Raising a 2-RDM bound without knowing the answer: 10 electrons in 7 orbitals of methyl hydroperoxide with its C–O2–O3 angle at 160°

Methyl hydroperoxide (CH₄O₂, SMILES COO, with its heavy atoms numbered from the left), with its C–O2–O3 angle set to 160°. Bond lengths in Å: C–O2 1.40; O2–O3 1.43. We keep 10 electrons in 7 atom-centred combinations of RHF/cc-pVDZ orbitals, and freeze the other 16. They are 1 = sp(C→O2), 2 = sp(O2→C), 3 = sp(O2), 4 = sp(O3), 5 = sp(O2→O3), 6 = sp(O3→O2), 7 = p(O2).

H = Σ h_pq E_pq + ½ Σ (pq|rs)(E_pq E_rs − δ_qr E_ps), where E_pq = a_p†a_q + b_p†b_q, and a and b annihilate up and down electrons. Our bounds are for this finite model, defined by these rounded integrals, with h_pq = h_qp, (pq|rs) = (qp|rs) = (rs|pq) and all others zero. Repulsion integrals under 10 were replaced by their mean field. All energies are in millihartree.
h11 = −3550, h22 = −6299, h33 = −5710, h44 = −4559, h55 = −6173, h66 = −4742, h77 = −5640, h12 = −484, h13 = −156, h14 = −19, h15 = 17, h16 = −64, h23 = −219, h24 = −21, h25 = −125, h26 = −160, h34 = 39, h35 = −126, h36 = −49, h45 = 68, h46 = −462, h56 = −316
(11|11) = 731, (11|22) = 503, (11|33) = 398, (11|44) = 201, (11|55) = 407, (11|66) = 228, (11|77) = 415, (22|22) = 1026, (22|33) = 707, (22|44) = 308, (22|55) = 830, (22|66) = 373, (22|77) = 785, (33|33) = 862, (33|44) = 302, (33|55) = 768, (33|66) = 382, (33|77) = 706, (44|44) = 914, (44|55) = 375, (44|66) = 755, (44|77) = 310, (55|55) = 987, (55|66) = 492, (55|77) = 766, (66|66) = 921, (66|77) = 383, (77|77) = 773
(12|12) = 11, (15|15) = 13, (23|23) = 63, (25|25) = 110, (27|27) = 125, (35|35) = 68, (37|37) = 63, (46|46) = 94, (56|56) = 13, (57|57) = 51
(11|13) = −28, (11|15) = −37, (11|25) = −63, (11|26) = 16, (11|35) = −30, (11|45) = −13, (11|46) = 19, (22|12) = 14, (22|15) = 10, (22|23) = −40, (22|25) = −58, (22|26) = 27, (22|35) = −45, (22|45) = −32, (22|46) = 44, (22|56) = −19, (33|13) = 25, (33|15) = 26, (33|23) = 67, (33|25) = −38, (33|26) = 16, (33|35) = 22, (33|36) = 13, (33|45) = −34, (33|46) = 35, (33|56) = −12, (44|15) = 17, (44|23) = −11, (44|25) = 40, (44|26) = −24, (44|35) = 19, (44|36) = −23, (44|45) = 17, (44|56) = −16, (55|13) = 19, (55|15) = 45, (55|25) = 36, (55|26) = 16, (55|35) = 39, (55|45) = −38, (55|46) = 60, (66|12) = 10, (66|13) = 10, (66|15) = 25, (66|16) = −11, (66|25) = 53, (66|26) = −27, (66|35) = 38, (66|36) = −18, (66|46) = 66, (77|12) = 10, (77|13) = 11, (77|15) = 21, (77|23) = 25, (77|25) = −10, (77|26) = 16, (77|45) = −30, (77|46) = 41
(15|25) = 15, (15|35) = 14, (17|27) = 12, (23|25) = −39, (25|26) = −10, (25|35) = 29, (25|46) = 11, (25|56) = 15, (27|37) = 46, (27|57) = 25, (37|57) = 15, (45|46) = −10, (46|56) = 12

We want a good lower bound on the energy E of the lowest singlet, and will compare with a trial state only at the end. The variational 2-RDM (two-electron reduced density matrix) lower bound, or bootstrap, is a semidefinite program. Its unknowns are the one- and two-body moments (expectation values), and it minimizes ⟨H⟩ under conditions that the true state meets. The moments that it finds, the minimizer, need not be those of any state. They can be taken real, and averaged over spin rotations and the changes of orbitals' signs that leave H unchanged. We start with the sum rules ⟨N⟩ = 10, ⟨E_pq N⟩ = 10⟨E_pq⟩ and ⟨S²⟩ = 0, and with ⟨O†O⟩ ≥ 0 for every O that removes two electrons (the P condition), adds two (Q) or moves one (G). At each step we try further conditions, going on to larger ones, up to a limit, if none gains much. We shortlist them by their results, and from that list keep the cheapest that gains at least three quarters as much as the best.

For orbital 1, say, α1 = a1†a1, β1 = b1†b1, α1′ = 1 − α1, n1 = E11, m1 = 2 − n1, q1 = n1 − 1, S1 is its spin, and s1 projects on single occupation. Numbers are computed in floating point unless they are called proved. Proved bounds are rounded outwards. Unproved energies and gains can be off by 1 in their last digit, as we round them so that they add up. Working uses the printed numbers, an expectation value given without working uses the unrounded moments, and a 0 may be a small number rounded.

Step 1. P, Q and G give −31625.982. We show a few of the moments, rounded, in units of 10⁻⁵.
moment | meaning | minimizer
q2 | excess electrons in sp(O2→C) | 43438
q1 | excess electrons in sp(C→O2) | −35032
q6 | excess electrons in sp(O3→O2) | −8481
q1q2 | excess electrons in sp(C→O2) times excess electrons in sp(O2→C) | −46292
q5q6 | excess electrons in sp(O2→O3) times excess electrons in sp(O3→O2) | −31085
q2q5 | excess electrons in sp(O2→C) times excess electrons in sp(O2→O3) | −3801
S5·S6 | spin correlation of sp(O2→O3) and sp(O3→O2) | −42284
S1·S2 | spin correlation of sp(C→O2) and sp(O2→C) | −31085
S1·S5 | spin correlation of sp(C→O2) and sp(O2→O3) | −4450
E65 | an electron from sp(O2→O3) to sp(O3→O2) | 88898
E21 | an electron from sp(C→O2) to sp(O2→C) | 83875
E51 | an electron from sp(C→O2) to sp(O2→O3) | −32563

Erdahl's T1 condition is ⟨O†O + OO†⟩ ≥ 0 for any sum O of products of three annihilators. The three-body terms cancel. T2 is like T1, but for products of a creator followed by two annihilators. The negative eigenvalues of the whole T1 matrix, over spin orbitals, add up to −1870 in those units, with most weight on products of the orbitals 566 (9%), 112 (9%), 125 (6%) and 266 (6%). Those of T2 add up to −18253, led by 6†15 (3%), 6†12 (3%), 5†12 (3%) and 5†26 (3%).

To find the numbered tests, we scan thousands of simple inequalities at the minimizer, and pick a few that it breaks, favouring short ones with a large estimated gain.

(1) The spin of sp(O2→O3) can couple to p(O2) only while that holds one electron, and S5·S7 is −¾ in a singlet and ¼ in a triplet. So S5·S7 ≤ ¼ s7.
⟨¼ s7 − S5·S7⟩ = ¼(5) − 16 = −14.75, which is impossible.

T2′ extends T2 by letting each of its two squares add its own single annihilators, on any of the same orbitals, to O. Braces limit O to some orbitals. Three sets in braces give the orbitals for each of O's three factors. Doublet or quartet limits O to that spin. We can ask that a few orbitals have a positive reduced density matrix, with only the electron numbers and spins that the other orbitals can complete. Its higher moments are new unknowns, shared with any other condition on those orbitals.
A condition's cost is its number of Lagrange multipliers: one for an equation or inequality, and r(r + 1)/2 for each spin block with r rows, which makes 3724 for P, Q and G. Its least eigenvalue is that of its matrix at the current minimizer, in the moments' units, with a row for each distinct product of operators. Its gain is the rise in the bound when we add it and solve again. A density matrix has a row for each allowed state. Higher moments are chosen to make the least eigenvalue as large as possible, even where kept conditions share them.
To search for good orbitals for a type of condition, we estimate the gains of many choices, solve with up to three of the most promising, and list the best. Other candidates may just take the orbitals of a numbered test. In all we solve with 21 conditions, and list 10.
condition | cost | least eigenvalue | gain
density matrix of {5,7} | 15 | −7.3 | 0.018
(1) for every choice of orbitals | 42 | – | 0.022
T2′ on {5,7} | 81 | −19 | 0.018
density matrix of {2,5,7} | 91 | −3.1 | 0.021
quartet T2 on {2,3,5,6}†{1,5,6}{2,5,6} | 300 | −119 | 0.290
T2′ on {3,5}†{1,2,5}{1,2,5} | 372 | −6.0 | 0.002
T1 on {1,2}{1,5,6}{1,4,5,6} | 396 | −104 | 0.177
T1 on {1,2,4}{1,5,6}{2,4,5,6} | 721 | −136 | 0.274
T1 on {1,2,4,5,6} | 875 | −145 | 0.339
T2′ on {1,2,3,6}†{1,5}{1,2,5} | 981 | −60 | 0.289
We keep quartet T2 on {2,3,5,6}†{1,5,6}{2,5,6}, and the bound rises to −31625.692.

Step 2. From here on we mostly pick moments that have changed a lot, or that a test below depends on.
moment | meaning | last minimizer | minimizer
m7 | holes in p(O2) | 233 | 219
S1·S4 | spin correlation of sp(C→O2) and sp(O3) | −159 | −195
S2·S6 | spin correlation of sp(O2→C) and sp(O3→O2) | −3282 | −3361
S5·S7 | spin correlation of sp(O2→O3) and p(O2) | 16 | 14
E64 | an electron from sp(O3) to sp(O3→O2) | 2054 | 2251

The negative eigenvalues of T1 add up to −1198, led by 566 (12%), 112 (10%), 266 (6%) and 125 (5%). Those of T2 add up to −13014, led by 5†12 (3%), 6†15 (3%), 6†12 (3%) and 5†26 (3%).

(2) X = β5 + β7′ − α7′ takes integer values, so X(X − 1) ≥ 0.
⟨½X(X − 1)⟩ = ⟨α7′ − β5α7′ + β5β7′ − α7′β7′⟩ = 109 − 97 + 88 − 106 = −6, which is impossible.

(3) W = S6·S7 − 2 S5·S7 vanishes unless p(O2) has an unpaired electron. If only orbital 6 has one too, W ≥ −¾, and if only 5 has, W ≥ −½. If both have, W is −¼ in the quartet and ¼ ± ½√7 in the doublets. So, rounding down, W ≥ −(9/8) s7.
⟨(9/8) s7 + S6·S7 − 2 S5·S7⟩ = (9/8)(7) + (−8) − 2(14) ≈ −28.1, which is impossible.

We solve with 13 conditions, and list 9.
condition | cost | least eigenvalue | gain
(3) alone | 1 | – | 0.012
(2) alone | 1 | – | 0.006
(2) for every choice of orbitals | 42 | – | 0.006
T2′ on {5,7} | 81 | −15 | 0.009
density matrix of {5,6,7} | 91 | −1.9 | 0.014
quartet T2 on {1,2,3,5}†{1,5,6}{2,5,6} | 300 | −65 | 0.168
T1 on {1,5,6}{1,5,6}{2,4,5,6} | 379 | −53 | 0.050
density matrix of {1,2,5,6} | 507 | −11 | 1.273
T1 on {1,2,4,5,6} | 875 | −95 | 0.197
We keep the density matrix of {1,2,5,6}, and the bound rises to −31624.419.

Step 3. The unit is now 10⁻⁴.
moment | meaning | last minimizer | minimizer
m3 | holes in sp(O2) | 96 | 83
q6 | excess electrons in sp(O3→O2) | −855 | −872
S3·S6 | spin correlation of sp(O2) and sp(O3→O2) | −36 | −28
E21 | an electron from sp(C→O2) to sp(O2→C) | 8389 | 8395
E65 | an electron from sp(O2→O3) to sp(O3→O2) | 8889 | 8899

The negative eigenvalues of T1 add up to −45, led by 566 (14%), 112 (10%), 556 (8%) and 466 (6%). Those of T2 add up to −537, led by 4†36 (2%), 6†12 (2%), 4†35 (2%) and 5†12 (2%).

We solve with 21 conditions, and list 11.
condition | cost | least eigenvalue | gain
quartet T2 on {1,2,3,5,6}†{1,3,6}{2,3,6} | 465 | −2.1 | 0.042
density matrix of {1,2,3,6} | 507 | −0.25 | 0.179
T2′ on {5,6,7} | 606 | −0.55 | 0.015
density matrices of {1,2,3,6} and {1,5,6,7} | 1014 | −0.25 | 0.219
T1 on {1,2,5,6}{1,2,5,6}{2,3,4,5,6} | 1514 | −2.9 | 0.031
T1 on {2,3,4,5,6,7} | 2695 | −5.4 | 0.129
T2′ on {1,2,3,6} | 2928 | −1.6 | 0.027
T2 on {1,2,3,4,5,6}†{1,2,6}{1,3,6} | 4236 | −2.3 | 0.059
all of T1 | 6958 | −6.7 | 0.304
T2 on {1,2,3,4,5,6}†{1,5,6}{1,3,4,5,6} | 9486 | −2.5 | 0.094
T2′ on {1,2,3,5,6} | 10455 | −6.1 | 0.221
We keep all of T1, and the bound rises to −31624.115.

Step 4. The unit is now 10⁻⁵.
moment | meaning | last minimizer | minimizer
m3 | holes in sp(O2) | 826 | 772
m7 | holes in p(O2) | 193 | 187
S3·S6 | spin correlation of sp(O2) and sp(O3→O2) | −281 | −254
S4·S7 | spin correlation of sp(O3) and p(O2) | 1 | −4
E21 | an electron from sp(C→O2) to sp(O2→C) | 83950 | 83989

The negative eigenvalues of T2 add up to −2787, led by 4†57 (2%), 5†26 (2%), 7†14 (2%) and 2†12 (2%).

(4) W = S4·S7 − 3 S5·S7 vanishes unless p(O2) has an unpaired electron. If only orbital 4 has one too, W ≥ −¾, and if only 5 has, W ≥ −¾. If both have, W is −½ in the quartet and ½ ± ½√13 in the doublets. So, rounding down, W ≥ −(11/8) s7.
⟨(11/8) s7 + S4·S7 − 3 S5·S7⟩ = (11/8)(1) + (−4) − 3(4) ≈ −14.6, which is impossible.

We solve with 7 conditions, and list 6.
condition | cost | least eigenvalue | gain
(4) alone | 1 | – | 0.003
density matrix of {4,5,7} | 91 | −0.52 | 0.004
density matrix of {1,5,6,7} | 507 | −1.0 | 0.035
density matrices of {1,2,5,7} and {1,5,6,7} | 1014 | −1.0 | 0.039
quartet T2 on {1,2,3,5,6,7}†{1,3,4,5,6,7}{2,3,4,5,6,7} | 8001 | −23 | 0.242
T2′ on {1,2,3,5,6} | 10455 | −29 | 0.091
We keep quartet T2 on {1,2,3,5,6,7}†{1,3,4,5,6,7}{2,3,4,5,6,7}, and the bound rises to −31623.873.

Step 5. The unit is now 10⁻⁴.
moment | meaning | last minimizer | minimizer
m4m7 | holes in sp(O3) times holes in p(O2) | 5 | 1
q1m4 | excess electrons in sp(C→O2) times holes in sp(O3) | 7 | 3
S1·S6 | spin correlation of sp(C→O2) and sp(O3→O2) | −183 | −181
E21 | an electron from sp(C→O2) to sp(O2→C) | 8399 | 8402
E65 | an electron from sp(O2→O3) to sp(O3→O2) | 8903 | 8909

The negative eigenvalues of T2 add up to −57, led by 4†57 (3%), 4†35 (2%), 4†56 (2%) and 6†15 (2%).

We solve with 4 conditions, and list 3.
condition | cost | least eigenvalue | gain
density matrix of {1,2,3,5} | 507 | −0.02 | 0.024
T2′ on {1,2,3,5,6} | 10455 | −0.34 | 0.009
T2′ on {1,2,3,4,5,6}†{1,2,4,5,6}{1,2,3,4,5,6} | 28848 | −3.0 | 0.192
The last addition has cut the gain of T2′ on {1,2,3,5,6} from 0.091 to 0.009. We keep T2′ on {1,2,3,4,5,6}†{1,2,4,5,6}{1,2,3,4,5,6}, and the bound rises to −31623.681.

We stop here, as the conditions' gains have become small next to their total so far.

How much is still missing? The bound has risen by 2.301, while the sum of T2's negative eigenvalues, in units of 10⁻⁴, has gone from −1825 to −5. But that sum can't see what T2 itself misses, so a small one doesn't mean a small gap. To know, we need an upper bound.
A configuration lists the number of electrons in each orbital. The upper bound comes from a trial state, here the lowest singlet eigenvector, at −31623.600. Its main configurations, with their weights rounded down, are 0222112 26.5%, 1122112 26.4%, 1122202 9.3%, 0222202 8.1%, 0222022 6.2%, 1122022 5.5%. So the gap was 2.382 and is now 0.081, with 97% of it closed.

These five additions cost 44614. Leaving out each addition in turn would lose 0.000, 0.000, 0.017, 0.001 and 0.192. So the density matrix of {1,2,5,6}, for one, could now be dropped. For comparison, P, Q and G would leave 1.216 with all of T1 at a cost of 6958, or 0.021 with all of T2′ at a cost of 74781.

For the conditions that we kept, the Lagrange multipliers write H as a constant plus terms with nonnegative expectation values (a sum-of-squares certificate, too long to print). Rounding them and the trial state, checking in exact arithmetic and rounding the result outwards proves −31623.681 ≤ E ≤ −31623.600.
Evaluating the certificate in the trial state shows where the remaining gap is, rounded so as to add up: 0.002 in P, 0.007 in Q, 0.003 in G, 0.002 in the density matrix of {1,2,5,6}, 0.017 in all of T1, 0.002 in quartet T2 on {1,2,3,5,6,7}†{1,3,4,5,6,7}{2,3,4,5,6,7} and 0.048 in T2′ on {1,2,3,4,5,6}†{1,2,4,5,6}{1,2,3,4,5,6}. The other condition has under 0.001.